First hole band in a continuum model of alternately twisted trilayer MoS₂ at 2°

Take a moiré period of 9.1 nm and a mass of 0.55 mₑ, rounded so that a wave p = (h, j), in reciprocal vectors 60° apart, costs 44|p|² = 44(h² + hj + j²) meV. Summing over g = (1, 0), (−1, 1), (0, −1), and with illustrative couplings, one valley's holes see −22 Σ cos(g·r + 75°) in layer 1, −44 Σ cos(g·r − 75°) in layer 2 and −22 Σ cos(g·r + 75°) in layer 3. Tunnelling out of layer 2 multiplies by −6 Σ exp(iq·r), over q = (−1/3, −1/3), (2/3, −1/3), (−1/3, 2/3). Bloch vector k has p = k + G + K in layers 1 and 3 and k + G − K in layer 2, with K = (1/3, 1/3). G is any reciprocal vector. With bands E₁(k) ≤ E₂(k) ≤ …, bound the first one's width W and the gap Δ = min E₂ − max E₁, and test whether the band is topological.

Bounds not marked as approximate are rounded outwards (lower ones down, upper ones up), scaled squared distances up and margins down. Percentages and bounds on W and Δ come from the printed numbers.

The potential is at least −93.4 and the tunnelling at most 25.5 in norm, so H ≥ 44|p|² − 118.9. Using that on the waves beyond a cutoff, in the Schur complement, gives a lower matrix to set against Ritz's. At Γ and ±K, combine each wave with its turns by 120°, which takes (1, 0) to (−1, 1), and by 240°, weighted by 1, ωᵐ and ω²ᵐ, with ω = exp(2πi/3). H conserves this rotation index m, and the waves with |p|² ≤ 1/3 give these small matrices:

k | m | layer: diagonal entry | size of coupling | lowest level ≤ | with more waves
Γ | 0 | 1: 44/3 − 22 cos 75° ≈ 8.97; 2: 44/3 − 44 cos 75° ≈ 3.28; 3: 44/3 − 22 cos 75° ≈ 8.97 | 12, 12 | −11.08 | [−18.92, −18.91]
Γ | 1 | 1: 44/3 − 22 cos 195° ≈ 35.92; 2: 44/3 − 44 cos 195° ≈ 57.17; 3: 44/3 − 22 cos 195° ≈ 35.92 | 6, 6 | 32.95 | [2.27, 2.28]
Γ | 2 | 1: 44/3 − 22 cos 315° ≈ −0.890; 2: 44/3 − 44 cos 315° ≈ −16.446; 3: 44/3 − 22 cos 315° ≈ −0.890 | 6, 6 | −20.17 | [−36.75, −36.74]
K | 0 | 1: 44/3 − 22 cos 75° ≈ 8.97; 2: 0; 3: 44/3 − 22 cos 75° ≈ 8.97 | 6√3, 6√3 | −10.88 | [−39.08, −39.07]
K | 1 | 1: 44/3 − 22 cos 315° ≈ −0.8897; 3: 44/3 − 22 cos 315° ≈ −0.8897 | 0 | −0.88 | [−8.66, −8.65]
K | 2 | 1: 44/3 − 22 cos 195° ≈ 35.92; 3: 44/3 − 22 cos 195° ≈ 35.92 | 0 | 35.92 | [5.17, 5.18]
−K | 0 | 1: 0; 2: 44/3 − 44 cos 75° ≈ 3.28; 3: 0 | 6√3, 6√3 | −13.14 | [−22.89, −22.88]
−K | 1 | 2: 44/3 − 44 cos 315° ≈ −16.446 | – | −16.44 | [−36.63, −36.62]
−K | 2 | 2: 44/3 − 44 cos 195° ≈ 57.17 | – | 57.17 | [4.97, 4.98]

In the whole zone |k| ≤ 1/√3, and one lower matrix serves for all levels below −9 if the omitted waves lie higher:

waves | omitted waves at least | upper − lower for E₁ and E₂ at the corners
36 | 44(√(13/3) − 1/√3)² − 118.9 ≈ −19 | no bound
63 | 44(√(19/3) − 1/√3)² − 118.9 ≈ 47 | up to about 2.1
108 | 44(√(31/3) − 1/√3)² − 118.9 ≈ 187 | up to about 0.029
162 | 44(√(49/3) − 1/√3)² − 118.9 ≈ 409 | up to about 0.00022

The rotations and a mirror with complex conjugation leave 1/6 of the zone, a triangle with corners Γ = (0, 0), K′ = (2/3, −1/3) and K = (1/3, 1/3) (K′ is equivalent to −K). Cut it into cells, and let μ ≤ E₁ be the lower matrix's least eigenvalue. For any point c, μ − 44|k − c|² is concave in k, so its least value at the corners bounds the whole cell. With rounded entries, four triangles give E₁ ≥ −40.93:

corners | μ there | c | 44 × squared distance to c | least difference
Γ, (1/3, −1/6), (1/6, 1/6) | −36.75, −37.03, −37.91 | (0.18, 0.04) | 1.82, 1.52, 0.64 | −38.57
(1/6, 1/6), (1/3, −1/6), K | −37.91, −37.03, −39.08 | (0.33, 0.13) | 0.97, 3.83, 1.85 | −40.93
(1/3, −1/6), (1/2, 0), K | −37.03, −37.89, −39.08 | (0.33, 0.13) | 3.83, 1.05, 1.85 | −40.93
(1/3, −1/6), K′, (1/2, 0) | −37.03, −36.63, −37.89 | (0.48, −0.11) | 1.46, 1.90, 0.65 | −38.54

From above, freeze each cell's lowest state at its centre. Its energy is convex in k, so the corners prove E₁ ≤ −33.75:

corners | frozen state's energy there
Γ, (1/3, −1/6), (1/6, 1/6) | −35.29, −35.81, −36.39
(1/6, 1/6), (1/3, −1/6), K | −37.60, −33.77, −36.88
(1/3, −1/6), (1/2, 0), K | −33.75, −37.58, −36.90
(1/3, −1/6), K′, (1/2, 0) | −35.78, −35.13, −36.36

E₂ is bounded from below like E₁, after adding to the lower matrix a large multiple of the projector on the centre's lowest state, which has rank one. Conversely, E₁ ≤ −39.0703 at K, E₁ ≥ −36.6248 at K′ and E₂ ≤ −22.8821 at K′, so Δ ≤ 13.7427 and W ≥ 2.4455. The slack is the distance to that, as a share of it. Now bisect the worst cell repeatedly, each half keeping its parent's bound if that is better. Here the corner values and distances aren't rounded.

triangles, at most | min E₁ ≥ | max E₁ ≤ | min E₂ ≥ | W ≤ | slack | time
4 | −40.90 | −33.75 | −23.20 | 7.15 | 192% | 0.7 s
16 | −39.09 | −36.22 | −22.89 | 2.87 | 17% | 2.9 s
64 | −39.0705 | −36.6236 | −22.8823 | 2.4469 | 0.057% | 7.5 s

So 2.4455 ≤ W ≤ 2.4469 and 13.7413 ≤ Δ ≤ 13.7427 meV. The band is isolated, with Δ/W ≥ 5.6, and has m = 2, 0 and 1 at Γ, K and −K. Up to sign, their sum is the Chern number modulo 3, so that is a multiple of 3, perhaps zero.

As the bias (half of which is added to layer 1, and half taken from the last layer) varies from its 0 meV, these are the lowest state's m and the least margin by which it lies below the next:

bias | Γ | K | −K
0 | 2, by 17 | 0, by 28 | 1, by 13
5 | 2, by 17 | 0, by 28 | 1, by 13
15 | 2, by 17 | 0, by 23 | 1, by 11
40 | 2, by 9.8 | 0, by 11 | 1, by 1.8
80 | 2, by 8.7 | 1, by 4.3 | 0, by 16

So bands 1 and 2 touch at K and −K between 40 and 80.